Uncertainty principles compared for a quadratic-plus-quartic potential in three dimensions

(a) A particle in three dimensions has H = −∇² + V with V = r⁴ − r²/4 (ħ²/2m = 1). E₀ is its lowest energy with angular momentum ℓ = 3. Find which inequalities for the kinetic energy T bound E₀, and how well.
(b) As in (a), with V = r⁴ − r²/2.
(c) As in (a), with V = r⁴ − 2r².

Bounds are rounded outwards (lower ones down, upper ones up). Gaps and percentages come from the rounded numbers as printed.

(a) Writing ψ = r³Yf(r), with Y a spherical harmonic, makes f a radial function in 9 dimensions, with ∇²f = f″ + 8f′/r and weight r⁸.

The radial field r^q has divergence (q + 8)r^(q − 1), so Cauchy–Schwarz gives 4T⟨r^(2q)⟩ ≥ (q + 8)²⟨r^(q − 1)⟩². The power means ⟨r^k⟩^(1/k) grow with k.

Hardy, q = −1. T ≥ (49/4)⟨1/r²⟩, so H ≥ U = r⁴ − r²/4 + 49/(4r²), and
  r²(U − 19/2) = r⁶ − r⁴/4 − 19r²/2 + 49/4 = (r² − 2)²(r² + 3/2) + (9/4)(r² − 5/3)² ≥ 0
gives E₀ ≥ 19/2 = 9.5.

Coulomb, q = 0. With s = 1/⟨1/r⟩, T ≥ 16/s². But ⟨r²⟩ ≥ s² points the wrong way for −r²/4, so the minimum of s⁴ − s²/4 + 16/s², about 11.49, is not shown to be a bound.

Heisenberg, q = 1. With s = √⟨r²⟩, T ≥ 81/(4s²), while ⟨r⁴⟩ ≥ s⁴ and ⟨r²⟩ = s². So ⟨H⟩ ≥ F = s⁴ − s²/4 + 81/(4s²), and
  s²(F − 671/50) = s⁶ − s⁴/4 − 671s²/50 + 81/4 = (s² − 11/5)²(s² + 83/20) + 41/250 ≥ 0
gives E₀ ≥ 671/50 = 13.42.

Upper bound. The mean energy of any trial state is at least E₀. Take f = φ = r e^(−4r²/3), so that f′/φ = 1/r − 8r/3. Averaging over the normalized φ², ⟨rⁿ⁺²⟩/⟨rⁿ⟩ = 3(n + 11)/16, so ⟨1/r²⟩ = 16/27, ⟨r²⟩ = 33/16 and ⟨r⁴⟩ = 1287/256. Then
  kinetic = ⟨64r²/9 − 16/3 + 1/r²⟩ = 44/3 − 16/3 + 16/27 = 268/27
  potential = ⟨r⁴ − r²/4⟩ = 1287/256 − 33/64 = 1155/256
and E₀ ≤ 268/27 + 1155/256 = 99793/6912 < 14.44.

So 13.42 ≤ E₀ ≤ 14.44, a gap of 7.1% of the height above the bottom of the well (14.4). Numerically (uncertified) E₀ ≈ 14.406. On the same scale the lower bounds 9.50 and 13.42 miss it by 34% and 6.8%, and the upper by 0.24%.

(b) Hardy, q = −1. T ≥ (49/4)⟨1/r²⟩, so H ≥ U = r⁴ − r²/2 + 49/(4r²), and
  r²(U − 437/48) = r⁶ − r⁴/2 − 437r²/48 + 49/4 = (r² − 23/12)²(r² + 10/3) + 1/216 ≥ 0
gives E₀ ≥ 437/48 > 9.104.

Coulomb, q = 0. With s = 1/⟨1/r⟩, T ≥ 16/s². But ⟨r²⟩ ≥ s² points the wrong way for −r²/2, so the minimum of s⁴ − s²/2 + 16/s², about 10.98, is not shown to be a bound.

Heisenberg, q = 1. With s = √⟨r²⟩, T ≥ 81/(4s²), while ⟨r⁴⟩ ≥ s⁴ and ⟨r²⟩ = s². So ⟨H⟩ ≥ F = s⁴ − s²/2 + 81/(4s²), and
  s²(F − 207/16) = s⁶ − s⁴/2 − 207s²/16 + 81/4 = (s² − 9/4)²(s² + 4) ≥ 0
gives E₀ ≥ 207/16 > 12.937.

Upper bound. Take f = φ = r^(3/4) e^(−5r²/4), so that f′/φ = 3/(4r) − 5r/2. Averaging over the normalized φ², ⟨rⁿ⁺²⟩/⟨rⁿ⟩ = (2n + 21)/10, so ⟨1/r²⟩ = 10/17, ⟨r²⟩ = 21/10 and ⟨r⁴⟩ = 21/4. Then
  kinetic = ⟨25r²/4 − 15/4 + 9/(16r²)⟩ = 105/8 − 15/4 + 45/136 = 165/17
  potential = ⟨r⁴ − r²/2⟩ = 21/4 − 21/20 = 21/5
and E₀ ≤ 165/17 + 21/5 = 1182/85 < 13.906.

So 12.937 ≤ E₀ ≤ 13.906, a gap of 7.0% of the height above the bottom of the well (13.9). Numerically (uncertified) E₀ ≈ 13.8797. On the same scale the lower bounds 9.104 and 12.937 miss it by 34% and 6.8%, and the upper by 0.19%.

(c) Hardy, q = −1. T ≥ (49/4)⟨1/r²⟩, so H ≥ U = r⁴ − 2r² + 49/(4r²), and
  r²(U − 6) = r⁶ − 2r⁴ − 6r² + 49/4 = (r² − 9/4)²(r² + 31/16) + (9/16)(r² − 25/12)² ≥ 0
gives E₀ ≥ 6.

Coulomb, q = 0. With s = 1/⟨1/r⟩, T ≥ 16/s². But ⟨r²⟩ ≥ s² points the wrong way for −2r², so the minimum of s⁴ − 2s² + 16/s², about 7.627, is not shown to be a bound.

Heisenberg, q = 1. With s = √⟨r²⟩, T ≥ 81/(4s²), while ⟨r⁴⟩ ≥ s⁴ and ⟨r²⟩ = s². So ⟨H⟩ ≥ F = s⁴ − 2s² + 81/(4s²), and
  s²(F − 28/3) = s⁶ − 2s⁴ − 28s²/3 + 81/4 = s²(s² − 5/2)² + 3(s² − 187/72)² + 23/1728 ≥ 0
gives E₀ ≥ 28/3 > 9.333.

Upper bound. Take f = φ = r^(3/2) e^(−5r²/4), so that f′/φ = 3/(2r) − 5r/2. Averaging over the normalized φ², ⟨rⁿ⁺²⟩/⟨rⁿ⟩ = (n + 12)/5, so ⟨1/r²⟩ = 1/2, ⟨r²⟩ = 12/5 and ⟨r⁴⟩ = 168/25. Then
  kinetic = ⟨25r²/4 − 15/2 + 9/(4r²)⟩ = 15 − 15/2 + 9/8 = 69/8
  potential = ⟨r⁴ − 2r²⟩ = 168/25 − 24/5 = 48/25
and E₀ ≤ 69/8 + 48/25 = 2109/200 = 10.545.

So 9.333 ≤ E₀ ≤ 10.545, a gap of 11% of the height above the bottom of the well (11.5). Numerically (uncertified) E₀ ≈ 10.4996. On the same scale the lower bounds 6.000 and 9.333 miss it by 39% and 10%, and the upper by 0.39%.